Bounds on the barrier to linearity of HAlF

HAlF lies in the yz plane, with z pointing from Al to F and H on the +y side. The geometries, and the symmetries whose lowest states are wanted, are (each labelled in its own group):
∠HAlF | Al–H | Al–F | state | configuration
116° | 1.61 Å | 1.67 Å | ²A′ in Cs | 6a′² 7a′² 8a′² 2a″² 9a′² 10a′¹
150° | 1.63 Å | 1.67 Å | ²A′ in Cs | 6a′² 7a′² 8a′² 2a″² 9a′² 10a′¹
180° | 1.74 Å | 1.68 Å | ²A₁ in C₂v | 5σ² 6σ² 2π⁴ 7σ² 8σ¹

At each geometry Ĥ is the Coulomb Hamiltonian of 11 electrons (12 more are frozen) in 9 orbitals: the highest occupied orbitals of restricted Hartree–Fock in cc-pVTZ, and the virtual combinations that complete the STO-3G space by largest overlap. Its rounded integrals define a finite-basis problem, not the continuum one. Bound the energy differences, in mEh, from k Lanczos steps on each Hartree–Fock (HF) determinant. Bounds are rounded outwards. Widths are taken from the printed bounds; other table entries, intermediate steps and diagnostics use unrounded values.

As exceptions, Ritz differences, bounds on differences and percentages based on them come from bounds that are already rounded. The percentage after “at least” is rounded down.

Count each spectrum from its own HF energy (−342.021 Eh at 116°), so that the first Lanczos element is a₁ = 0. Later diagonal elements are a_k, and off-diagonal ones b_k. β is the second level rounded down, proved by an untimed Cholesky factorization of the whole matrix with its lowest state lifted. Percentages are the largest uncertified weights of excitations.
∠HAlF | HF energy | states | second level | β | largest part of b₁² | b₁ | a₂ | b₂
116° | 0 | 3080 | 87% 9a′ → 10a′ | 223 | 12% 9a′² → 12a′² | 191.87 | 1918.58 | 944.61
150° | 19.15138 | 3080 | 55% 9a′ → 10a′ | 232 | 8.9% 9a′² → 12a′² | 190.71 | 1903.05 | 988.18
180° | 55.84308 | 1568 | 93% 7σ → 8σ | 205 | 12% 6σ 2π → 3π 9σ | 180.52 | 1804.85 | 1064.71

The lowest Ritz value U is an upper bound, and Temple's U − σ²/(β − U) a lower one. Lehmann's, the best from the same moments, is the lowest level after adding the diagonal element that makes β an eigenvalue. Take k = 2. At 116°, U = 1918.58/2 − √(1918.58²/4 + 191.87²) ≈ −19.00, with the residual σ = 944.61×19.00/√(191.87² + 19.00²) = 93.09, so Temple gives −19.00 − 93.09²/242.00 ≈ −54.9. Lehmann's extra element is 223 + 944.61²/(1918.58 − 223 + 191.87²/223) = 702.6, which gives −47.5. At 180°, U = 1804.85/2 − √(1804.85²/4 + 180.52²) ≈ −17.88, with the residual σ = 1064.71×17.88/√(180.52² + 17.88²) = 104.94, so Temple gives −17.88 − 104.94²/222.88 ≈ −67.3. Lehmann's extra element is 205 + 1064.71²/(1804.85 − 205 + 180.52²/205) = 849.5, which gives −54.0.

To enclose the difference between 180° and 116° (uncertified, 54.94), start from that of the HF energies, add a bound on the first one's correlation energy, and subtract the opposite bound on the second's. The correlation energies shown use Lehmann's bound:
k | ms | correlation, 116° | correlation, 180° | Ritz difference (no bound) | Temple | Lehmann | width/difference
1 | 11 | [−165.1, 0] | [−159.0, 0] | 55.8 | [−103.2, 221.0] | [−103.2, 221.0] | 5.9
2 | 22 | [−47.5, −18.9] | [−54.0, −17.8] | 56.9 | [7.4, 93.0] | [20.7, 85.6] | 1.2
3 | 30 | [−30.3, −22.2] | [−34.6, −22.1] | 55.94 | [35.3, 67.9] | [43.4, 64.1] | 0.38
4 | 39 | [−26.2, −22.9] | [−28.9, −23.4] | 55.34 | [44.8, 61.2] | [49.8, 58.7] | 0.16
6 | 54 | [−24.39, −23.53] | [−25.7, −24.2] | 55.17 | [51.87, 57.36] | [53.67, 56.04] | 0.043
8 | 69 | [−23.98, −23.69] | [−24.97, −24.49] | 55.04 | [53.34, 56.04] | [54.56, 55.34] | 0.014
10 | 82 | [−23.89, −23.77] | [−24.82, −24.62] | 54.99 | [54.12, 55.50] | [54.79, 55.12] | 0.0060
12 | 95 | [−23.857, −23.812] | [−24.766, −24.686] | 54.97 | [54.528, 55.210] | [54.889, 55.015] | 0.0023

Against the uncertified −23.84 and −24.74, the printed upper bounds at k = 4 are off by 0.94 and 1.34, which cancel to 0.4 in their difference. In the enclosure they add, along with Lehmann's 2.36 and 4.16, to 8.8 before its own rounding. The first row to prove that 180° lies above 116° is k = 2. Correlation within this space lowers the difference by at least 1.4%.

∠HAlF | largest weights (uncertified) | correlation, k = 12 | above 116° | kJ/mol | CCSD(T), kJ/mol
116° | 98% ROHF | [−23.857, −23.812] | 0 | 0 | 0
150° | 98% ROHF | [−24.609, −24.556] | [18.354, 18.453] | [48.18, 48.45] | 42.2
180° | 97% ROHF | [−24.766, −24.686] | [54.889, 55.015] | [144.11, 144.45] | 107.9

No other symmetry of the same spin in this space falls below these bounds. So in this model any path from 116° through the 180° geometry climbs at least 144.11 kJ/mol; other paths are not bounded. The last column, uncertified, correlates the valence electrons in all of cc-pVTZ. It puts 180° 25% below the middle of its interval, an effect of the small space that the bounds do not cover.